Moment hierarchy for the spin-1/2 XY model on the breathing pyrochlore lattice, J = (1, 0.3)

Spins 1/2 with Pauli matrices X, Y, Z sit on the infinite breathing pyrochlore lattice. Its 3D cell has four sites (A1 to A4), and A2(0,0,1) is A2 shifted by (0,0,1) cells. Each cell's twelve bonds form two symmetry classes:
class 1, J₁ = 1: A1–A2, A1–A3, A1–A4, A2–A3, A2–A4, A3–A4 (making tetrahedra)
class 2, J₂ = 0.3: A1–A2(0,0,1), A1–A3(0,−1,0), A1–A4(−1,0,0), A2–A3(0,−1,−1), A2–A4(−1,0,−1), A3–A4(−1,1,0) (making tetrahedra)
H = Σ J (XᵢXⱼ + YᵢYⱼ) counts each bond once. Bound the ground-state energy per site, e.

Bounds and proved ranges are rounded outwards (lower ends down, upper ends up), and a tiny safety margin can shift even round values. Gaps and percentages come from the printed numbers.

Let t₁, t₂ be the means of ⟨XX + YY⟩ over each class. Then e = 1.5 t₁ + 0.45 t₂. Averaged over spin rotations about z, a bond has ⟨XX⟩ = ⟨YY⟩ = t/2. One bond splits into blocks with ZZ = −1 and 1, with levels −2, 2, 0 in class 1; −0.6, 0.6, 0 in class 2. Term by term, e ≥ −(3/2) × 2 − (3/2) × 0.6 = −3.9000.

Any state bounds e from above. These repeat a unit along the given cell vectors, perhaps with commuting or disjoint gates on top, so that interval arithmetic can evaluate them on the infinite lattice.
optimized unit | repeated by | e ≤
four unentangled spins | (1,0,0) (0,1,0) (0,0,1) | −0.65 + 10⁻⁶
four spins with 12 commuting gates exp(−iθSᶻSᶻ), one a bond, in local axes | (1,0,0) (0,1,0) (0,0,1) | −1 + 10⁻⁶
one 16-site cluster | (1,1,1) (1,−1,1) (1,−1,−1) | −1.0190
one 16-site cluster joined by four 4-site gates | (1,1,1) (1,−1,1) (1,−1,−1) | −1.0196

The matrix ⟨P†Q⟩ over any list of operators is positive semidefinite in every state. A ground state averaged over symmetries keeps its energy, so entries can be equated under translations and 24 point operations, and many vanish or coincide by spin symmetries and time reversal. Optimizing over the remaining entries, or moments, is a semidefinite program, whose dual certificate is verified in interval arithmetic. The list is centred on A1, with 1 included, and reach is the sum of an operator's sites' distances from the centre, in bonds. For example, with A1, A2, A2(0,0,1), A3 as sites 0 to 3, the matrix's real part includes
P \ Q | X₀ | X₁ | X₂ | iZ₀Y₂ | iZ₀Y₃
X₀ | 1 | (1/2)t₁ | (1/2)t₂ | (1/2)t₂ | (1/2)t₁
X₁ | (1/2)t₁ | 1 | ⟨X₁X₂⟩ | 0 | 0
X₂ | (1/2)t₂ | ⟨X₁X₂⟩ | 1 | −⟨Z₀Z₂⟩ | 0
iZ₀Y₂ | (1/2)t₂ | 0 | −⟨Z₀Z₂⟩ | 1 | ⟨Y₂Y₃⟩
iZ₀Y₃ | (1/2)t₁ | 0 | 0 | ⟨Y₂Y₃⟩ | 1

rung | operators added (how many) | moments | e ≥ | relative gap to −1.0196 | uncertified t₁, t₂ | seconds
1 | X, Y, Z to reach 1 (21); H's own bond strings to reach 1 (12) | 8 | −1.1237 | 10% | −0.63, −0.41 | <0.1
2 | X, Y, Z to reach 2 (75); H's own bond strings to reach 4 (96) | 188 | −1.1237 | 10% | −0.63, −0.41 | 0.1
3 | other Pauli strings on bonds to reach 2 (84) | 278 | −1.1109 | 9.0% | −0.63, −0.38 | 0.2
4 | products of spins two steps apart to reach 2 (243) | 867 | −1.1101 | 8.9% | −0.63, −0.38 | 1
5 | three-spin products to reach 2 (405) | 867 | −1.0993 | 7.8% | −0.63, −0.35 | 2
6 | X, Y, Z to reach 4 (453); H's own bond strings to reach 5 (204); three-spin products to reach 3 (945) | 6134 | −1.0623 | 4.2% | −0.63, −0.26 | 70
Three-spin products live on connected triples.

Starting from rung 5's −1.0993, each group of operators is either dropped or extended by one shell, and the extensions' gains were used to choose rung 6:
operators | e ≥ if dropped | next reach (how many) | moments | e ≥ if extended
X, Y, Z | −1.0993 | 3 (219) | 1903 | −1.0945
H's own bond strings | −1.1009 | 5 (204) | 1531 | −1.0867
other Pauli strings on bonds | −1.0998 | 3 (210) | 1293 | −1.0917
products of spins two steps apart | −1.0998 | 3 (567) | 2581 | −1.0981
three-spin products | −1.1101 | 3 (945) | 1747 | −1.0623
Dropping three-spin products costs most, 0.0108 or 14% of that rung's gap. Of the extensions that were run, that of three-spin products gains most, 0.037 or 46% of that rung's gap. Adding other Pauli strings on bonds gained 0.0128 at first, but only 0.0005 of that is lost by dropping them now.

Rung 6 raises the −3.9000 found by hand to −1.0623, with a separate certificate that isn't printed. So −1.0623 ≤ e ≤ −1.0196, which is 0.3696 to 0.4123 below the unentangled state's −0.65. Diagonalizing 16 sites with periods (1,1,1) (1,−1,1) (1,−1,−1) gives an uncertified −1.0867, which the lower bound rules out for the infinite lattice. Minimizing and maximizing a mean under rung 5 and e ≤ −1.0196 bounds it too.
symmetry-averaged mean | rung 6, uncertified | best trial state | proved range
t₁ | −0.631 | −0.651 | −0.667 to −0.519
t₂ | −0.257 | −0.095 | −0.534 to −0.044
XX on A1–A2(−1,0,0) (2 steps) | 0.042 | not run | −0.135 to 0.223
XX on A1–A1(1,0,0) (2 steps) | 0.041 | not run | −0.251 to 0.453
XX on A1–A1(1,−1,0) (3 steps) | −0.022 | not run | −0.384 to 0.563
XX on A1–A2(1,−1,0) (3 steps) | −0.006 | not run | −0.434 to 0.440
XX on A1–A1(1,1,1) (4 steps) | 0.017 | not run | not run

At other values of J₂, rung 5 and a state with commuting gates, its repeating unit and angles chosen afresh for each row, give these bounds, beside the rung's uncertified means:
J₂ | e ≥ | e ≤ | relative gap | t₁ | t₂ | XX on A1–A2(−1,0,0)
−0.3 | −1.2530 | −1.1394 | 10% | −0.54 | 0.99 | −0.16
−0.1 | −1.0258 | −0.9999 | 2.6% | −0.65 | 0.38 | −0.06
0.1 | −1.0156 | −0.9999 | 1.6% | −0.66 | −0.19 | 0.03
0.5 | −1.2168 | −1.0123 | 20% | −0.60 | −0.43 | 0.07
0.7 | −1.3533 | −1.1140 | 21% | −0.57 | −0.48 | 0.07
1.1 | −1.6603 | −1.3659 | 22% | −0.51 | −0.54 | 0.07